Two-electron density-matrix bounds for doublet PdN, (13e, 9o)

The bond length is set to 1.78 Å. H is the Coulomb Hamiltonian of 13 electrons in the 9 natural orbitals of a ²B₂ CASSCF/def2-SVP (core potential on Pd) solution, with 6 inner orbitals (4 a₁, 1 b₁, 1 b₂) kept full. This finite model is defined by its integrals in double precision, and its lower bounds say nothing about the continuum.

Orbitals (C2v labels; main atomic weights):
1 (a₂): Pd 4dδ
2 (a₁): mainly s (σ); N 2s 84%, Pd 4d 14%
3 (a₁): σ*; Pd 4d 67%, Pd 5s 17%
4 (b₂): π; Pd 4d 87%, N 2p 13%
5 (a₁): σ; N 2p 77%, Pd 5s 12%
6 (b₁): π; Pd 4d 67%, N 2p 33%
7 (b₂): π*; N 2p 86%, Pd 4d 13%
8 (b₁): π*; N 2p 67%, Pd 4d 32%
9 (a₁): σ*; Pd 5s 47%, N 2p 21%, non-valence 20%

The determinant Φ with occupations |222222100⟩ and unpaired spins up lies at −181.1902 hartree. E is H's lowest doublet eigenvalue, in millihartree (mEh) from there, and −E will be called the correlation energy. How closely does each positivity condition bound E, and what does it forbid?

Energy bounds are rounded outwards (lower ones down, upper ones up). The gaps and percentages that follow come from the printed numbers, and are rounded down where marked ≥.

⟨H⟩ is linear in the one- and two-electron density matrices (the moments), so its minimum under conditions that every state obeys is a lower bound, here certified in interval arithmetic. The minimizing moments are called the optimum. With annihilators a, occupations n = a†a and their total N, ⟨B†B⟩ ≥ 0 for any linear combination B of monomials aa (D), a†a† (Q) or a†a (G). For aaa (T1) or a†aa (T2), the three-electron terms cancel in ⟨B†B + BB†⟩ ≥ 0. T2′ is ⟨B†B + CC†⟩ ≥ 0, where C is of type a†aa and B adds single annihilators to it. The moments are averaged over the doublet (Ψ's below, too), and obey the sum rules ⟨S²⟩ = 3/4 and ⟨X(N − 13)⟩ = 0 for X = 1 or a†a. So the 13 electrons form 24 singlet and 54 triplet pairs, and the 5 holes 4 and 6. The 498 distinct moments fill blocks of these sizes.
operators | A₁ | A₂ | B₁ | B₂
D, Q, spin 0 | 17 | 8 | 10 | 10
D, Q, spin 1 | 8 | 8 | 10 | 10
G, spin 0 | 25 | 16 | 20 | 20
G, spin 1 | 25 | 16 | 20 | 20
T1, spin 1/2 | 64 | 56 | 60 | 60
T1, spin 3/2 | 16 | 24 | 22 | 22
T2, spin 1/2 | 196 | 169 | 182 | 182
T2, spin 3/2 | 80 | 80 | 82 | 82

H couples Φ by V = 186 mEh to a function with occupations |222220120⟩ that lies Δ = 456 above it, so those two alone reach about Δ/2 − √(V² + Δ²/4) = −66. Full CI (470 ²B₂ functions) gives a state Ψ with the leading weights |222222100⟩ 0.829, |222220120⟩ 0.058, |222121210⟩ 0.023, |222221110⟩ 0.020, |222211111⟩ 0.020, |222202102⟩ 0.011 and occupations 1.999, 1.993, 1.986, 1.959, 1.931, 1.794, 1.040, 0.216, 0.083. Another doublet lies only about 12 mEh higher, so an optimum may resemble a mixture of states more than Ψ. Ψ proves E ≤ −151.43 and is numerically exact, so a lower bound's gap to that is its own slack. Among cheaper upper bounds, CISD (74 functions) gives −131, CISDT (244 functions) gives −142.6 and CISDTQ (419 functions) gives −150.73, with excitations counted by orbital occupations.

In the ladder, Pauli caps each spin orbital at one electron. An eigenvalue is the least value of a condition's mean square over B with coefficients of norm 1, and the last column has those below −10⁻⁵ of the next two conditions, at each optimum.
conditions | E ≥ | gap | gap over −E | seconds | eigenvalues
D | −14311 | 14159.57 | 9351% | 0.06 | Q −5.5, G −36
D+Pauli | −12129 | 11977.57 | 7910% | 0.06 | Q −1.0, G −10
DQ | −915 | 763.57 | 504% | 0.08 | G −1.1, T1 −0.38
DG | −273.1 | 121.67 | 80% | 0.1 | Q −0.29, T1 −0.25
DQG | −179.1 | 27.67 | 18% | 0.2 | T1 −0.044, T2 −0.034
DQG+T1 | −173.7 | 22.27 | 15% | 0.4 | T2 −0.019, T2′ −0.030
DQG+T2 | −162.74 | 11.31 | 7.5% | 2.6 | T1 −0.012, T2′ −0.013
DQG+T1+T2 | −162.50 | 11.07 | 7.3% | 2.9 | T2′ −0.012
DQG+T1+T2′ | −155.24 | 3.81 | 2.5% | 3.5 | –

D alone lets orbital 2 [mainly s (σ)] hold 5.80 electrons, and Pauli closes 15% of the D gap.

The D+Pauli optimum violates Q, for example on orbital 2 [mainly s (σ)]. For B = a†₂↑a†₂↓, B†B = (1−n₂↑)(1−n₂↓) = 1 − n₂↑ − n₂↓ + n₂↑n₂↓ has the mean 0.003 in Ψ, but −0.981 in that optimum. In all, Q closes 94% of the D+Pauli gap. Imposing this inequality alone gains next to nothing.

The DQ optimum violates G, for example on orbitals 1 [Pd 4dδ] and 5 [σ]. For B = a†₁↑a₅↓, B†B = (1−n₁↑)n₅↓ = n₅↓ − n₁↑n₅↓ has the mean 0.001 in Ψ, but −0.197 in that optimum. In all, G closes 96% of the DQ gap. Imposing this inequality alone gives E ≥ −913, or 0.3% of the gain from G. All of G on these 2 orbitals gives E ≥ −913, or 0.3% of that gain.

The DG optimum violates Q, for example on orbitals 4 [π] and 7 [π*]. Take B₁ = a†₇↑a†₇↓ and B₂ = a†₄↑a†₄↓.
rounded mean of | Ψ | DG
B₁†B₁ = (1−n₇↑)(1−n₇↓) = 1 − n₇↑ − n₇↓ + n₇↑n₇↓ | 0.000 | 0.226
B₂†B₂ = (1−n₄↑)(1−n₄↓) = 1 − n₄↑ − n₄↓ + n₄↑n₄↓ | 0.000 | −0.005
B₁†B₂ = a₇↓a₇↑a†₄↑a†₄↓ = a†₄↑a†₄↓a₇↓a₇↑ | 0.000 | −0.148
The last column's −0.005 for B₂ is already impossible, and the cross term makes it worse. For B = B₁ + 2B₂, ⟨B†B⟩ = 0.226 − 4×0.005 − 4×0.148 = −0.386, against 0.000 in Ψ. In all, Q closes 77% of the DG gap. Imposing this 2×2 block alone gives E ≥ −269.6, or 3.7% of the gain from Q. All of Q on these 2 orbitals gives E ≥ −267.0, or 6.5% of that gain.

The DQG optimum violates T1, for example on orbitals 6 [π] and 8 [π*]. For B = a₈↓a₈↑a₆↑ (braces are anticommutators), {B†, B} = n₆↑n₈↑n₈↓ + (1−n₆↑)(1−n₈↑)(1−n₈↓) = 1 − n₆↑ − n₈↑ − n₈↓ + n₆↑n₈↑ + n₆↑n₈↓ + n₈↑n₈↓ has the mean 0.005 in Ψ, but −0.035 in that optimum. In all, T1 closes 20% of the DQG gap. Imposing this inequality alone gives E ≥ −178.6, or 9.3% of the gain from T1. All of T1 on these 2 orbitals gives E ≥ −178.4, or 13% of that gain.

The DQG optimum violates T2, for example on orbitals 4 [π], 5 [σ], 7 [π*] and 9 [σ*]. Take B₁ = a†₅↓a₇↑a₄↓ and B₂ = a†₉↓a₇↓a₇↑.
rounded mean of | Ψ | DQG
{B₁†, B₁} = n₄↓(1−n₅↓)n₇↑ + (1−n₄↓)n₅↓(1−n₇↑) = n₅↓ − n₄↓n₅↓ + n₄↓n₇↑ − n₅↓n₇↑ | 0.018 | 0.056
{B₂†, B₂} = n₇↑n₇↓(1−n₉↓) + (1−n₇↑)(1−n₇↓)n₉↓ | 0.033 | −0.001
{B₁†, B₂} = −[n₇↑ + (1−n₇↑)]a†₄↓a†₉↓a₇↓a₅↓ = −a†₄↓a†₉↓a₇↓a₅↓ | −0.012 | −0.024
The last column's −0.001 for B₂ is already impossible, and the cross term makes it worse. For B = B₁ + 2B₂, ⟨B†B + BB†⟩ = 0.056 − 4×0.001 − 4×0.024 = −0.044, against 0.102 in Ψ. In all, T2 closes 59% of the DQG gap. Imposing this 2×2 block alone gains next to nothing. All of T2 on these 4 orbitals gives E ≥ −178.3, or 4.9% of the gain from T2.

The DQG+T1 optimum violates T2, for example on orbitals 8 [π*] and 9 [σ*]. For B = a†₉↓a₉↑a₈↑, {B†, B} = n₈↑n₉↑(1−n₉↓) + (1−n₈↑)(1−n₉↑)n₉↓ = n₉↓ + n₈↑n₉↑ − n₈↑n₉↓ − n₉↑n₉↓ has the mean 0.014 in Ψ, but −0.004 in that optimum. In all, T2 closes 50% of the DQG+T1 gap. Imposing this inequality alone gains next to nothing. All of T2 on these 2 orbitals gains next to nothing.

T2′ closes 66% of the DQG+T1+T2 gap. Its eigenvalue −0.012 at that optimum belongs to B = 0.79 a₆↑ + 0.19 a†₆↓a₈↓a₈↑ − 0.18 n₇↑a₆↑ + 0.17 a†₄↑a₇↑a₆↑ − 0.15 a†₄↓a₈↑a₇↓ + …

The optima's moments, here and above, are uncertified. In this selection, n with no arrow counts both spins, and S is an orbital's spin.
rounded mean of | Ψ | DQG+T1+T2′ | DQG+T1 | DQG | DQ
n₁ | 1.999 | 1.998 | 1.991 | 1.996 | 1.598
n₂ | 1.993 | 1.989 | 1.974 | 1.975 | 1.947
n₃ | 1.986 | 1.960 | 1.895 | 1.858 | 1.795
n₄ | 1.959 | 1.946 | 1.928 | 1.918 | 1.654
n₅ | 1.931 | 1.910 | 1.861 | 1.843 | 1.453
n₆ | 1.794 | 1.794 | 1.810 | 1.820 | 1.508
n₇ | 1.040 | 1.015 | 0.994 | 0.937 | 1.287
n₈ | 0.216 | 0.294 | 0.440 | 0.541 | 0.962
n₉ | 0.083 | 0.094 | 0.108 | 0.112 | 0.797
a†₈↑a†₈↓a₆↓a₆↑ | −0.228 | −0.213 | −0.201 | −0.169 | −0.044
a†₉↑a†₉↓a₅↓a₅↑ | −0.119 | −0.121 | −0.135 | −0.145 | −0.234
a†₉↑a†₉↓a₃↓a₃↑ | −0.055 | −0.057 | −0.083 | −0.092 | −0.057
S₆·S₈ | −0.026 | −0.021 | −0.012 | −0.004 | −0.004
S₅·S₉ | −0.017 | −0.017 | −0.020 | −0.022 | −0.052

So −155.24 ≤ E ≤ −151.43. CISD provably holds at least 131/179.1 ≥ 73.1% of the correlation energy by DQG, and 131/155.24 ≥ 84.3% by DQG+T1+T2′.